Effective mass along ∇x from the ground state's density, in a tetragonal lattice with space group P4cc

In the infinite continuum, H = −∇² + (∇²√ρ)/√ρ has ground state √ρ, where

ρ = 1 + 0.06 C₁ − 0.15 C₂ + 0.4 C₃
C₁ = cos x + cos y
C₂ = cos x sin 2z + cos y sin 2z
C₃ = sin 2x sin y cos z − sin x sin 2y cos z

The coordinates are the phases of the reciprocal basis vectors, in which ∇² = ∂x² + ∂y² + 0.75∂z². For small k along ∇x the lowest band is φ|k|². Bound φ = m/m*, which is also a mean-field condensate's superfluid fraction at this density.

Bounds are rounded outwards (lower ones down, upper ones up). Percentages come from the printed numbers.

For periodic u, the state √ρ exp(iκ(x + u)) has energy κ²J, where J = ⟨ρ|∇(x + u)|²⟩ is a mean over the cell. The best u is exact to order κ², so φ = min J. Subdividing the cell proves 0.38 ≤ ρ ≤ 1.62, so φ ≥ 0.38. By Cauchy–Schwarz, any conserved current also gives a lower bound. A uniform one gives φ ≥ 1/⟨1/ρ⟩ ≥ 0.93, and straight streamlines (Leggett) the mean of each line's harmonic mean, φ ≥ 0.94. At fixed x, ρ averages to 1 + 0.06 cos x, so the best u(x) gives the harmonic mean of that, φ ≤ 0.999.

Any u has a residual r = ∇·ρ∇(x + u), and correcting it would lower J by exactly ⟨r (−∇·ρ∇)⁻¹ r⟩. Replacing ρ there by its extremes puts the minimum between J − R/0.38 and J − R/1.62, where R = ⟨r (−∇²)⁻¹ r⟩. These 39 waves are needed, with −∇²f = tf:

wave | t | mean square
f₁ = sin x | 1 | 1/2
f₂ = sin x sin 2z | 4 | 1/4
f₃ = cos 2x sin y cos z | 5.75 | 1/8
f₄ = cos x sin 2y cos z | 5.75 | 1/8
f₅ = sin x cos y | 2 | 1/4
f₆ = cos x sin y sin z | 2.75 | 1/8
f₇ = cos x sin y cos z | 2.75 | 1/8
f₈ = sin 2x | 4 | 1/2
f₉ = sin 2y sin z | 4.75 | 1/4
f₁₀ = sin 2y cos z | 4.75 | 1/4
f₁₁ = sin x cos y sin 2z | 5 | 1/8
f₁₂ = sin x cos y cos 2z | 5 | 1/8
f₁₃ = sin 2x sin 2z | 7 | 1/4
f₁₄ = sin 2x cos 2z | 7 | 1/4
f₁₅ = cos 2x sin 2y sin z | 8.75 | 1/8
f₁₆ = cos 2x sin 2y cos z | 8.75 | 1/8
f₁₇ = cos x sin y sin 3z | 8.75 | 1/8
f₁₈ = sin 3x cos y | 10 | 1/4
f₁₉ = sin x cos 3y | 10 | 1/4
f₂₀ = cos 3x sin y sin z | 10.75 | 1/8
f₂₁ = cos 3x sin y cos z | 10.75 | 1/8
f₂₂ = cos x sin 3y sin z | 10.75 | 1/8
f₂₃ = cos x sin 3y cos z | 10.75 | 1/8
f₂₄ = sin 2y sin 3z | 10.75 | 1/4
f₂₅ = sin 3x cos y cos 2z | 13 | 1/8
f₂₆ = sin x cos 3y cos 2z | 13 | 1/8
f₂₇ = sin x cos y cos 4z | 14 | 1/8
f₂₈ = cos 2x sin 2y sin 3z | 14.75 | 1/8
f₂₉ = sin 4x | 16 | 1/2
f₃₀ = sin 2x cos 4z | 16 | 1/4
f₃₁ = cos 3x sin y sin 3z | 16.75 | 1/8
f₃₂ = cos x sin 3y sin 3z | 16.75 | 1/8
f₃₃ = sin 3x cos 3y | 18 | 1/4
f₃₄ = sin 4x cos 2z | 19 | 1/4
f₃₅ = sin 4x cos 2y | 20 | 1/4
f₃₆ = sin 2x cos 4y | 20 | 1/4
f₃₇ = sin 3x cos 3y cos 2z | 21 | 1/8
f₃₈ = sin 4x cos 2y cos 2z | 23 | 1/8
f₃₉ = sin 2x cos 4y cos 2z | 23 | 1/8

∇x·∇C₁ = −f₁, ∇x·∇C₂ = −f₂ and ∇x·∇C₃ = 2 f₃ − f₄. So u = 0 has r = −0.06 f₁ + 0.15 f₂ + 0.8 f₃ − 0.4 f₄ and R = 0.06²×(1/2)/1 + 0.15²×(1/4)/4 + 0.8²×(1/8)/5.75 + 0.4²×(1/8)/5.75 ≈ 0.02060, giving 0.945 ≤ φ ≤ 0.988. Next vary u in f₁, f₂, f₃ and f₄.

−∇·(C₁∇f₁) = f₅ + f₈
−∇·(C₂∇f₁) = f₁₁ + f₁₃
−∇·(C₃∇f₁) = −(1/2) f₇ + f₁₆ − (3/2) f₂₁
−∇·(C₁∇f₂) = 4 f₁₁ + (5/2) f₁₃
−∇·(C₂∇f₂) = (1/2) f₅ + (1/2) f₈ − (7/2) f₂₇ − 2 f₃₀
−∇·(C₃∇f₂) = (1/8) f₆ − (3/8) f₉ + (7/8) f₁₅ + (7/8) f₁₇ − (9/8) f₂₀ − (9/8) f₂₄ + (13/8) f₂₈ − (15/8) f₃₁
−∇·(C₁∇f₃) = (15/8) f₇ + (27/8) f₁₆ + (31/8) f₂₁
−∇·(C₂∇f₃) = (9/16) f₆ + (21/16) f₁₅ + (21/16) f₁₇ + (25/16) f₂₀ + (33/16) f₂₈ + (37/16) f₃₁
−∇·(C₃∇f₃) = (1/8) f₅ + (5/16) f₁₂ − (5/8) f₁₈ − (5/8) f₁₉ − (13/16) f₂₅ − (13/16) f₂₆ + f₂₉ + (9/8) f₃₃ + (19/16) f₃₄ − (5/4) f₃₅ + (21/16) f₃₇ − (23/16) f₃₈
−∇·(C₁∇f₄) = (15/8) f₇ + (19/8) f₁₀ + (27/8) f₁₆ + (31/8) f₂₃
−∇·(C₂∇f₄) = (9/16) f₆ + (13/16) f₉ + (21/16) f₁₅ + (21/16) f₁₇ + (25/16) f₂₂ + (25/16) f₂₄ + (33/16) f₂₈ + (37/16) f₃₂
−∇·(C₃∇f₄) = (1/8) f₅ − (1/4) f₈ + (5/16) f₁₂ − (7/16) f₁₄ + (5/8) f₁₈ − (5/8) f₁₉ + (13/16) f₂₅ − (13/16) f₂₆ − (9/8) f₃₃ + (5/4) f₃₆ − (21/16) f₃₇ + (23/16) f₃₉

With coefficients c₁, c₂, c₃ and c₄, J = 1 + 0.06 c₁ − 0.075 c₂ − 0.2 c₃ + 0.1 c₄ + 0.5 c₁² + c₂² + 0.71875 c₃² + 0.71875 c₄². Near its minimum, u = −0.06 f₁ + 0.04 f₂ + 0.14 f₃ − 0.07 f₄ has J ≈ 0.97941 and
r = −0.01 f₂ − 0.005 f₃ + 0.0025 f₄ + 0.0031 f₅ + 0.00390625 f₆ − 0.019875 f₇ − 0.0004 f₈ − 0.00253125 f₉ + 0.009975 f₁₀ − 0.0186 f₁₁ − 0.00875 f₁₂ − 0.015 f₁₃ − 0.01225 f₁₄ − 0.00021875 f₁₅ + 0.009825 f₁₆ − 0.00021875 f₁₇ + 0.0525 f₁₈ + 0.0175 f₁₉ + 0.0508125 f₂₀ − 0.06855 f₂₁ − 0.01640625 f₂₂ + 0.016275 f₂₃ + 0.00159375 f₂₄ + 0.06825 f₂₅ + 0.02275 f₂₆ − 0.021 f₂₇ − 0.00434375 f₂₈ − 0.056 f₂₉ − 0.012 f₃₀ + 0.0785625 f₃₁ − 0.02428125 f₃₂ − 0.0945 f₃₃ − 0.0665 f₃₄ + 0.07 f₃₅ + 0.035 f₃₆ − 0.11025 f₃₇ + 0.0805 f₃₈ + 0.04025 f₃₉.
Then R ≈ 0.000805 (its largest parts being 15% from f₃₃, 12% from f₂₉ and 9.0% from f₃₇), so 0.9772 ≤ φ ≤ 0.9790. The best u has the symmetry of ∇x·∇ρ, and all such waves up to a cutoff give:

symmetrized waves in u | J ≤ | φ ≥ | φ ≤ | width/(1 − φ) | time
19 with t ≤ 5.75 | 0.9794 | 0.9773 | 0.9790 | 7.9% | 0.9 ms
43 with t ≤ 10.75 | 0.9792 | 0.9776 | 0.9789 | 6.1% | 0.8 ms
95 with t ≤ 18.75 | 0.97885 | 0.97810 | 0.97868 | 2.7% | 1 ms
214 with t ≤ 31.75 | 0.978551 | 0.978488 | 0.978536 | 0.22% | 11 ms
368 with t ≤ 45 | 0.978529 | 0.978514 | 0.978526 | 0.056% | 11 ms

So 1.021945 ≤ m*/m ≤ 1.021958. Second order in ρ − 1 gives 1 − 0.02060, which is provably too high, by about 4.1% of 1 − φ. Along ∇z, φ lies in [0.9859, 0.9860], so that direction is lighter.

Changing the modulation gives:

ρ | second order | certified φ
1 + 0.03 C₁ − 0.075 C₂ + 0.2 C₃ | 0.9949 | [0.9948, 0.9949]
1 − 0.15 C₂ + 0.4 C₃ | 0.9812 | [0.9804, 0.9805]
1 + 0.06 C₁ + 0.4 C₃ | 0.9808 | [0.9800, 0.9801]
1 + 0.06 C₁ − 0.15 C₂ | 0.9968 | [0.9967, 0.9968]